Slowest relaxation of a stirred mixture of 3 species

N particles react by
A + C ⇌ B + C, k = 2 forward, 2 back
B + C ⇌ 2C, k = 1 forward, 1 back
at rates k·nn′/N, or k·n(n − 1)/N for like reactants. Bound the master equation's least nonzero decay rate Δ, over all compositions, as N → ∞.

All bounds are rounded outwards (lower ones down, upper ones up). The percentage width comes from the printed bounds.

Write dp/dt = −Hp/N. Detailed balance holds at A:B:C = 1:1:1, so H is similar to a sum of positive terms hᵢⱼ, one for each pair of particles. Two particles: H = [[2,−2,0], [−2,3,−2], [0,−1,2]] on AC,BC,CC; and H = 0 on any other pair. So a pair term has norm 5.

Upper bounds. The fractions obey a′ = −2ac + 2bc, b′ = 2ac − 3bc + c², c′ = bc − c². Near an equilibrium, linear observables are eigenfunctions up to an error of order 1/√N, so each nonzero eigenvalue x of the linearized dynamics is at least Δ. Among the species present, its matrix is minus the Jacobian. For absent species it is instead minus the rate matrix of one such particle in that background, which counts as lost when a reaction leaves two of them. For example, by composition A:B:C,
1:0:0 has [[0,0,0], [0,0,0], [0,0,2]], x²(x − 2) = 0, so Δ ≤ 2.
0:1:0 has [[0,0,0], [0,0,0], [0,0,3]], x²(x − 3) = 0, so Δ ≤ 3.
1:1:0 has [[0,0,0], [0,0,0], [0,0,1]]/2, x²(2x − 1) = 0, so Δ ≤ 1/2.
1:1:1 has [[2,−2,0], [−2,3,−1], [0,−1,1]]/3, x(3x² − 6x + 2) = 0, so Δ ≤ (3 − √3)/3 ≤ 0.4227.

Lower bounds. H² sums products of pair terms that coincide (≥ 0), share one particle (T) or are disjoint (R ≥ 0). If T + tR ≥ κH for n particles and some fixed t, averaging over the n-subsets of N particles gives T + tR(n − 3)/(N − 3) ≥ κH(N − 2)/(n − 2). For large N the left side is at most H², so Δ ≥ κ/(n − 2). For n = 3, κ is the least generalized eigenvalue away from the zero mode. On the class of connected states on which H acts:
AAC,ABC,ACC,BBC,BCC,CCC: H = [[4,−2,0,0,0,0], [−4,5,−2,−4,0,0], [0,−1,6,0,−4,0], [0,−2,0,6,−2,0], [0,0,−4,−2,8,−6], [0,0,0,0,−2,6]], T = [[8,−8,0,8,0,0], [−16,20,−12,−24,12,0], [0,−6,32,12,−36,12], [8,−12,12,18,−18,12], [0,6,−36,−18,60,−54], [0,0,4,4,−18,30]], 3κ⁵ − 50κ⁴ + 267κ³ − 503κ² + 179κ − 6 = 0, κ = 0.03737
So Δ ≥ 0.0373.

Lower bounds on Δ as n grows. Knabe's version uses only the n-particle gap ε and the pair term's norm, and the other columns are κ/(n − 2):
n | largest matrix | gap ε of H ≥ | Knabe (ε − 5)/(n − 2) | t = 0 | t = 1 | t = 100 | seconds
3 | 6 | 2.068 | none | 0.0373 | 0.0373 | 0.0373 | 0.01
4 | 10 | 2.148 | none | 0.0378 | 0.0466 | 0.0806 | 0.01
5 | 15 | 2.243 | none | 0.0383 | 0.0559 | 0.122 | 0.01
7 | 28 | 2.476 | none | 0.0390 | 0.0742 | 0.197 | 0.02
10 | 55 | 2.944 | none | 0.0398 | 0.101 | 0.285 | 0.03
15 | 120 | 4.047 | none | 0.0407 | 0.145 | 0.371 | 0.08
25 | 325 | 7.393 | 0.104 | 0.0417 | 0.226 | 0.4181 | 0.7

So 0.4181 ≤ Δ ≤ 0.4227, a width of 1.1% of the upper bound. A worst state (uncertified) at n = 25, t = 100 has mean composition 37:33:30%, against 33:33:33% (100% in all before rounding) for the best equilibrium above.